Bounds on the lowest ²Σu⁺ and ⁴Σu⁺ levels of Li₂H₂⁵⁺ (line, R = 1.25 bohr)

Three electrons move in the continuum around fixed nuclei: H(1), Li(1), Li(2) and H(2) lie on a line in that order, with spacing R, where R = 1.25. In atomic units Ĥ = h₁ + h₂ + h₃ + 1/r₁₂ + 1/r₁₃ + 1/r₂₃, with h = −∇²/2 − 1/r_H(1) − 3/r_Li(1) − 3/r_Li(2) − 1/r_H(2). Energies omit the nuclear repulsion, 2·3/1.25 + 9/1.25 + 2·3/2.5 + 1/3.75 ≈ 14.667. The point group is D∞h, of whose rotations about the z axis only multiples of 45° are used to sort the states. In each of the sectors ²Σu⁺ (transforming like z) and ⁴Σu⁺, the levels are E₀ ≤ E₁ ≤ …, with each multiplet counted once. Enclose E₀.

Bounds are rounded outwards (lower ones and ρ down, upper ones up). Percentage gaps come from the printed numbers.

The simplest bound unites the centres. With the hydrogen-like g_A = −∇²/2 − 8/r_A, h = (1/8)g_H(1) + (3/8)g_Li(1) + (3/8)g_Li(2) + (1/8)g_H(2), so dropping the repulsion and filling each g's shells gives at least −72 for doublets (1s² 2s) and −48 for quartets (1s 2s 2p). The states of h below −1.44 are counted by the eigenvalues above 1 of its Birman–Schwinger kernel. Expanding that in 2024 Sturmians, with a bound on the rest, shows that eigenvalue number 31 is at most 0.981, so there are only 30: 6×σg + 4×σu + 4×πu + 2×πg + 2×δg + δu + φu. Gaussian orbitals |i⟩ approximate those, and 2×σg + σu + πg + πu more allow for correlation. Bounds on their residuals prove h ≥ Σ eᵢ|i⟩⟨i| − 1.44(1 − P), where P projects on all 37. These are the main ones used below, with their radius about the centre of charge, their mean inverse distance from each kind of centre (which shows where they sit) and their e:

orbital | √⟨r²⟩ | ⟨1/r_H(1)⟩ | ⟨1/r_Li(1)⟩ | e
1σg | 0.761 | 0.58 | 1.90 | −8.536
1σu | 0.873 | 0.62 | 2.01 | −7.520
1πu | 1.26 | 0.51 | 0.91 | −4.235
2σg | 1.66 | 0.86 | 0.83 | −4.132
2σu | 1.9 | 0.88 | 0.77 | −3.709
3σg | 1.6 | 0.47 | 0.90 | −3.510
1πg | 1.7 | 0.55 | 0.74 | −3.143
1δg | 2.0 | 0.42 | 0.58 | −2.587
4σg | 2.4 | 0.61 | 0.67 | −2.360
5σg | 3.0 | 0.36 | 0.48 | −2.042

Without repulsion a configuration has its bare energy, the sum of its e. Bazley's projection restores part of the repulsion: by Cauchy–Schwarz, 1/r₁₂ is at least the operator that is (Q r₁₂ Q)⁻¹ on a set Q of orbital pairs and 0 elsewhere. One use of it is to split Ĥ into pairs, as half the sum of hᵢ + hⱼ + 2/rᵢⱼ. Each term is then above −14.513 (³Σu⁺) as a triplet and −14.907 (¹Σg⁺) as a singlet. That gives (3/4)(−14.513 − 14.907) ≥ −22.065 for doublets, which have on average 3/2 pairs of each kind, and (3/2)(−14.513) ≥ −21.770 for quartets, whose three pairs are all triplets. With the three projected repulsions kept together, a state with an electron outside P is only known to lie above the other two electrons' bound plus that electron's −1.44. That is a ceiling on the bounds, at −15.897 − 1.44 = −17.337 for doublets and −15.274 − 1.44 = −16.714 for quartets. With all pairs in Q, the sectors with the lowest bounds are:

sector | lowest configuration | bare | configurations | E₀ ≥
²Σu⁺ | (1σg)² 1σu | −8.536 − 8.536 − 7.520 = −24.592 | 949 | −21.371
²Σg⁺ | 1σg (1σu)² | −8.536 − 7.520 − 7.520 = −23.576 | 984 | −20.422
²Πu | (1σg)² 1πu | −8.536 − 8.536 − 4.235 = −21.307 | 1438 | −18.591
²Πg | 1σg 1σu 1πu | −8.536 − 7.520 − 4.235 = −20.291 | 1378 | −17.923
²Δg | (1σg)² 1δg | −8.536 − 8.536 − 2.587 = −19.659 | 1068 | −17.457
⁴Σu⁺ | 1σg 1σu 2σg | −8.536 − 7.520 − 4.132 = −20.188 | 410 | −18.099
⁴Πg | 1σg 1σu 1πu | −8.536 − 7.520 − 4.235 = −20.291 | 656 | −18.002
⁴Σg⁺ | 1σg 1σu 2σu | −8.536 − 7.520 − 3.709 = −19.765 | 387 | −17.829
⁴Πu | 1σg 1σu 1πg | −8.536 − 7.520 − 3.143 = −19.199 | 657 | −17.207
⁴Δu | 1σg 1σu 1δg | −8.536 − 7.520 − 2.587 = −18.643 | 475 | −16.843

The next bare energies in ²Σu⁺ are (1σg)² 2σu at −20.781, 1σg 1σu 2σg at −20.188 and 1σg 1σu 3σg at −19.566. The next bare energies in ⁴Σu⁺ are 1σg 1σu 3σg at −19.566, 1σg 1σu 4σg at −18.416 and 1σg 1σu 5σg at −18.098. With Q limited to pairs of the lowest orbitals (52 s in all), the ceiling and the first two levels' bounds are:

orbitals | ²Σu⁺ ceiling | E₀ ≥ | E₁ ≥ | ⁴Σu⁺ ceiling | E₀ ≥ | E₁ ≥
2 | −17.425 | −21.640 | −19.695 | −16.770 | −19.463 | −18.841
4 | −17.418 | −21.632 | −19.688 | −16.770 | −19.463 | −18.841
5 | −17.400 | −21.593 | −19.670 | −16.749 | −18.820 | −18.270
7 | −17.390 | −21.541 | −18.567 | −16.745 | −18.197 | −17.666
13 | −17.387 | −21.532 | −18.562 | −16.744 | −18.194 | −17.665
18 | −17.378 | −21.502 | −18.543 | −16.734 | −18.155 | −17.550
30 | −17.374 | −21.487 | −18.519 | −16.731 | −18.144 | −17.544
32 | −17.360 | −21.446 | −18.481 | −16.717 | −18.110 | −17.528
37 | −17.337 | −21.371 | −18.445 | −16.714 | −18.099 | −17.507

For a normalized ψ of K symmetrized correlated Gaussians, λ = ⟨Ĥ⟩ is an upper bound and r = (Ĥ − λ)ψ is the residual. If λ < ρ ≤ E₁, then (Ĥ − E₀)(Ĥ − ρ) ≥ 0, which gives Temple's E₀ ≥ λ − ‖r‖²/(ρ − λ). Even with half its kinetic energy, h is certified to stay above −14.3. So with T the electrons' kinetic energy and any s > 0, Ĥ + c ≥ (T + s)/2 for c = 42.9 + s/2. Dividing the product by Ĥ + c discounts the residual's short wavelengths, and gives the weighted bound E₀ ≥ λ − μ(ρ + c)/(ρ − λ) for a certified μ ≥ 2⟨r|(T + s)⁻¹|r⟩. Both norms are rounded up far enough to cover the rounding of λ.

²Σu⁺ has ρ = −18.445, s = 10 and c = 47.9:

K | λ | ‖r‖² | μ | Temple's bound | weighted bound | seconds
2 | −20.457 | 62.4 | 1.09 | −51.5 | −36.415 | 0.2
4 | −20.959 | 49.0 | 0.368 | −40.5 | −25.271 | 0.4
8 | −21.095 | 30.7 | 0.132 | −32.7 | −22.563 | 1.1
16 | −21.157 | 19.7 | 0.0498 | −28.43 | −21.698 | 3.3
32 | −21.176 | 11.6 | 0.0164 | −25.43 | −21.353 | 8.8
64 | −21.1831 | 6.03 | 0.00427 | −23.39 | −21.2291 | 29
128 | −21.18462 | 3.08 | 0.000851 | −22.31 | −21.19377 | 110

In the last row ρ − λ = 2.73962, so the weighted bound subtracts 0.000851·29.455/2.73962 ≤ 0.00915.

⁴Σu⁺ has ρ = −17.507, s = 10 and c = 47.9:

K | λ | ‖r‖² | μ | Temple's bound | weighted bound | seconds
2 | −17.414 | 48.3 | 0.425 | no bound | no bound | 0.2
4 | −17.596 | 31.9 | 0.252 | −376.1 | −103.653 | 0.5
8 | −17.919 | 34.4 | 0.205 | −101.5 | −33.042 | 1.3
16 | −18.010 | 22.3 | 0.0786 | −62.4 | −22.760 | 3.0
32 | −18.043 | 12.0 | 0.0229 | −40.5 | −19.342 | 8.8
64 | −18.052 | 7.16 | 0.00595 | −31.2 | −18.384 | 30
128 | −18.0550 | 3.54 | 0.00126 | −24.52 | −18.1249 | 110

In the last row ρ − λ = 0.5480, so the weighted bound subtracts 0.00126·30.393/0.5480 ≤ 0.0699.

Here are the lower bounds together. In brackets is each one's gap to the best upper bound, relative to the ionization energy (the ion's ground energy, from a separate trial function, less this level's upper bound: −15.840 + 21.184 = 5.344 for ²Σu⁺) and the mean electron repulsion (2.015 for ⁴Σu⁺).

method | ²Σu⁺ | ⁴Σu⁺
united centres | −72 (951%) | −48 (1486%)
bare | −24.592 (64%) | −20.188 (106%)
pairs | −22.065 (16%) | −21.770 (184%)
Bazley, 37 orbitals | −21.371 (3.5%) | −18.099 (2.2%)
Temple | −22.31 (21%) | −24.52 (321%)
weighted | −21.19377 (0.17%) | −18.1249 (3.5%)
E₀ ∈ | [−21.19377, −21.18462] | [−18.099, −18.0550]

⁴Σu⁺ − ²Σu⁺ is in [3.08562, 3.13877], and the first row whose bound on ⁴Σu⁺ proves that order is "bare". Adding at least 14.666 for the centres puts ²Σu⁺ above −6.528, at least 5.194 above separated ground-state Li⁺ + Li²⁺ + H⁺ + H⁺ (at most −(3 − 5/16)² − 9/2 ≤ −11.722, by a screened 1s² trial function). Adding at least 14.666 for the centres puts ⁴Σu⁺ above −3.433, at least 6.067 above separated ground-state Li²⁺ + Li²⁺ + H + H⁺ (−9/2 − 9/2 − 1/2 = −9.5). The lowest doublet is ²Σu⁺, as the same methods give ²Σg⁺ ≥ −20.422, ²Πu ≥ −18.591, ²Πg ≥ −17.923 and at least −17.457 in every other sector. The lowest quartet is ⁴Σu⁺, as the same methods give ⁴Πg ≥ −18.002, ⁴Σg⁺ ≥ −17.829, ⁴Πu ≥ −17.207 and at least −16.843 in every other sector. The last trial functions have these means, which are not bounds (Σ runs over the electrons or their pairs, and equivalent centres are averaged):

state | kinetic energy | r₁₂ | Σ1/rᵢⱼ | Σ1/r_H(1) | Σ1/r_Li(1)
²Σu⁺ | 12.155 | 1.22 | 3.214 | 1.803 | 5.491
⁴Σu⁺ | 11.323 | 1.80 | 2.015 | 2.059 | 4.546